Order of two Bloch levels at K in a hexagonal lattice with plane group p6mm

A particle in the infinite continuum has H = −∇² + V, with

V = C₁ − C₂
C₁ = cos(2x − y) + cos(x − 2y) + cos(x + y)
C₂ = cos 2x + cos 2y + cos(2x − 2y)

The coordinates are the phases bᵢ·r of the cell's reciprocal basis, so ∇² = ∂x² + ∂x∂y + ∂y², with energies in units of ħ²b₁²/2m. Reciprocal vectors G = (h, j) have integer entries, and |G|² = h² + hj + j².

At Bloch vectors ±k, with k = (1/3, 1/3), sector A is even under (x, y) → (−x, −x + y) and (−x + y, y). Sector B is even under (x, x − y), and odd under (−x, −x + y). Bound their lowest levels, E_A and E_B, and Δ = E_B − E_A.

Bounds are rounded outwards (lower ones down, upper ones up), and each term in a sum's upper bound is rounded up. Percentages and bounds on Δ come from the printed numbers.

Term by term V ≥ −(1×3 + 1×3) = −6, and subdividing the cell proves V ≥ v = −4.01.

Sector A has symmetrized waves of kinetic energy 1/3, 4/3, 7/3, …, of which six are needed.

function | kinetic energy t | mean square
f₁ = cos(2x/3 − y/3) + cos(x/3 − 2y/3) + cos(x/3 + y/3) | 1/3 | 3/2
f₂ = cos(4x/3 − 2y/3) + cos(2x/3 − 4y/3) + cos(2x/3 + 2y/3) | 4/3 | 3/2
f₃ = cos(5x/3 − 4y/3) + cos(5x/3 − y/3) + cos(4x/3 − 5y/3) + cos(4x/3 + y/3) + cos(x/3 − 5y/3) + cos(x/3 + 4y/3) | 7/3 | 3
f₄ = cos(7x/3 − 5y/3) + cos(7x/3 − 2y/3) + cos(5x/3 − 7y/3) + cos(5x/3 + 2y/3) + cos(2x/3 − 7y/3) + cos(2x/3 + 5y/3) | 13/3 | 3
f₅ = cos(8x/3 − 4y/3) + cos(4x/3 − 8y/3) + cos(4x/3 + 4y/3) | 16/3 | 3/2
f₆ = cos(8x/3 − 7y/3) + cos(8x/3 − y/3) + cos(7x/3 − 8y/3) + cos(7x/3 + y/3) + cos(x/3 − 8y/3) + cos(x/3 + 7y/3) | 19/3 | 3

C₁f₁ = (1/2) f₂ + (1/2) f₃ + (1/2) f₄ + (1/2) f₅
C₂f₁ = (1/2) f₃ + (1/2) f₄ + (1/2) f₆
Vf₁ = 0.5 f₂ + 0.5 f₅ − 0.5 f₆

So f₁ has energy θ = 1/3, and squared couplings (after normalization) w₂ = 0.5² = 0.25, w₅ = 0.5² = 0.25 and w₆ = 0.5²×2 = 0.5. Orthogonal to f₁, H ≥ t + v ≥ 4/3 − 4.01 = −803/300. By the Schur complement, any E below −803/300 with Σ w/(t + v − E) ≤ θ − E is a lower bound. At E = −2.77 the sum is 0.25/(7/75) + 0.25/(307/75) + 0.5/(382/75) ≤ 2.679 + 0.062 + 0.099 = 2.840, and θ − E = 931/300, so E_A ≥ −2.77. Temple's inequality gives nothing from f₁, since −803/300, the bound on the sector's second level, doesn't exceed θ. V averages −1 in f₂, so f₁ + u f₂ has energy (1/3 + u + (1/3) u²)/(1 + u²), and u = −1 gives E_A ≤ −0.16.

Sector B starts at t = 1/3, 4/3, 7/3, …, of which eleven are needed.

function | t | mean square
g₁ = sin(2x/3 − y/3) + sin(x/3 + y/3) | 1/3 | 1
g₂ = sin(4x/3 − 2y/3) + sin(2x/3 + 2y/3) | 4/3 | 1
g₃ = sin(5x/3 − y/3) + sin(4x/3 + y/3) | 7/3 | 1
g₄ = sin(5x/3 − 4y/3) + sin(x/3 + 4y/3) | 7/3 | 1
g₅ = sin(4x/3 − 5y/3) − sin(x/3 − 5y/3) | 7/3 | 1
g₆ = sin(7x/3 − 2y/3) + sin(5x/3 + 2y/3) | 13/3 | 1
g₇ = sin(7x/3 − 5y/3) + sin(2x/3 + 5y/3) | 13/3 | 1
g₈ = sin(5x/3 − 7y/3) − sin(2x/3 − 7y/3) | 13/3 | 1
g₉ = sin(8x/3 − 4y/3) + sin(4x/3 + 4y/3) | 16/3 | 1
g₁₀ = sin(8x/3 − y/3) + sin(7x/3 + y/3) | 19/3 | 1
g₁₁ = sin(8x/3 − 7y/3) + sin(x/3 + 7y/3) | 19/3 | 1

C₁g₁ = −(1/2) g₂ − (1/2) g₄ + (1/2) g₅ + (1/2) g₆ + (1/2) g₈ + (1/2) g₉
C₂g₁ = −(1/2) g₃ − (1/2) g₅ + (1/2) g₇ − (1/2) g₈ + (1/2) g₁₀ + (1/2) g₁₁
Vg₁ = −0.5 g₂ + 0.5 g₃ − 0.5 g₄ + g₅ + 0.5 g₆ − 0.5 g₇ + g₈ + 0.5 g₉ − 0.5 g₁₀ − 0.5 g₁₁

Here θ = 1/3, and w₂ = 0.5² = 0.25, w₃ = 0.5² = 0.25, w₄ = 0.5² = 0.25, w₅ = 1² = 1, w₆ = 0.5² = 0.25, w₇ = 0.5² = 0.25, w₈ = 1² = 1, w₉ = 0.5² = 0.25, w₁₀ = 0.5² = 0.25 and w₁₁ = 0.5² = 0.25. E must stay below 4/3 − 4.01 = −803/300. At E = −2.87 the sum is 0.25/(29/150) + 1.5/(179/150) + 1.5/(479/150) + 0.25/(629/150) + 0.5/(779/150) ≤ 1.294 + 1.257 + 0.470 + 0.060 + 0.097 = 3.178, and θ − E = 961/300, so E_B ≥ −2.87. Temple fails, as −803/300 ≤ θ. V averages 0 in g₅, so g₁ + u g₅ has energy (1/3 + 2 u + (7/3) u²)/(1 + u²), and u = −0.41 gives E_B ≤ −0.08.

So far −2.71 ≤ Δ ≤ 2.69, which leaves the order open. Now let P project on a sector's n functions of least kinetic energy, listed above or not. Ritz's upper bound ignores the rest. Schur's lower bound keeps the couplings to them, but lowers V to −4.01 among them. Aronszajn's lowers W = V + 4.01 ≥ 0 to WP(PWP)⁻¹PW, and also bounds the second level, which Temple's inequality needs.

sector | n | Ritz (upper) | Schur | Aronszajn | Temple | (upper − best lower)/splitting | time
A | 1 | 0.34 | −2.77 | −2.70 | no bound | 2928% | 3 ms
A | 3 | −0.29 | −1.11 | −0.94 | −4.47 | 626% | 3 ms
A | 7 | −0.63 | −0.76 | −0.74 | −1.29 | 106% | 12 ms
A | 16 | −0.70945 | −0.71009 | −0.71006 | −0.71974 | 0.59% | 3 ms
A | 36 | −0.70999307 | −0.70999312 | −0.70999312 | −0.70999449 | 4.8×10⁻⁵% | 5 ms
B | 1 | 0.34 | −2.87 | −2.71 | no bound | 2938% | 3 ms
B | 5 | −0.32 | −1.49 | −1.20 | −6.02 | 848% | 3 ms
B | 12 | −0.749 | −0.850 | −0.835 | −1.123 | 83% | 7 ms
B | 29 | −0.8123 | −0.8142 | −0.8141 | −0.8283 | 1.7% | 9 ms
B | 64 | −0.8138019 | −0.8138046 | −0.8138045 | −0.8138518 | 0.0025% | 14 ms
B | 142 | −0.81380426 | −0.81380427 | −0.81380427 | −0.81380427 | 9.6×10⁻⁶% | 47 ms

Hence −0.10381120 ≤ Δ ≤ −0.10381114, and B is lower. Among all the levels at this k (uncertified), E_A is band 3 and E_B is shared by bands 1 and 2.

First-order perturbation theory gives Δ = 0, missing the splitting. Second order gives 1/3 − 0.25/1 − 0.25/5 − 0.5/6 ≈ −0.050 for A, which is provably too high, by about 636% of |Δ|. For B it gives 1/3 − 0.25/1 − 1.5/2 − 1.5/4 − 0.25/5 − 0.5/6 ≈ −1.175, which is provably too low, by about 348% of |Δ|.

Against E_B ≈ −0.8138, at n = 12 the Ritz value, −0.7494, is 0.0644 too high and the Schur bound, −0.8499, is 0.0361 too low. The omitted part of the state has mean kinetic energy 10 and mean potential −0.6 (uncertified), where the bound assumes −4.01. Giving every omitted function the least of their kinetic energies, 25/3, makes the Schur bound −0.8939, which multiplies its error by 2.2. Using the floor −6 instead makes the Schur bound −0.8962, which multiplies its error by 2.3.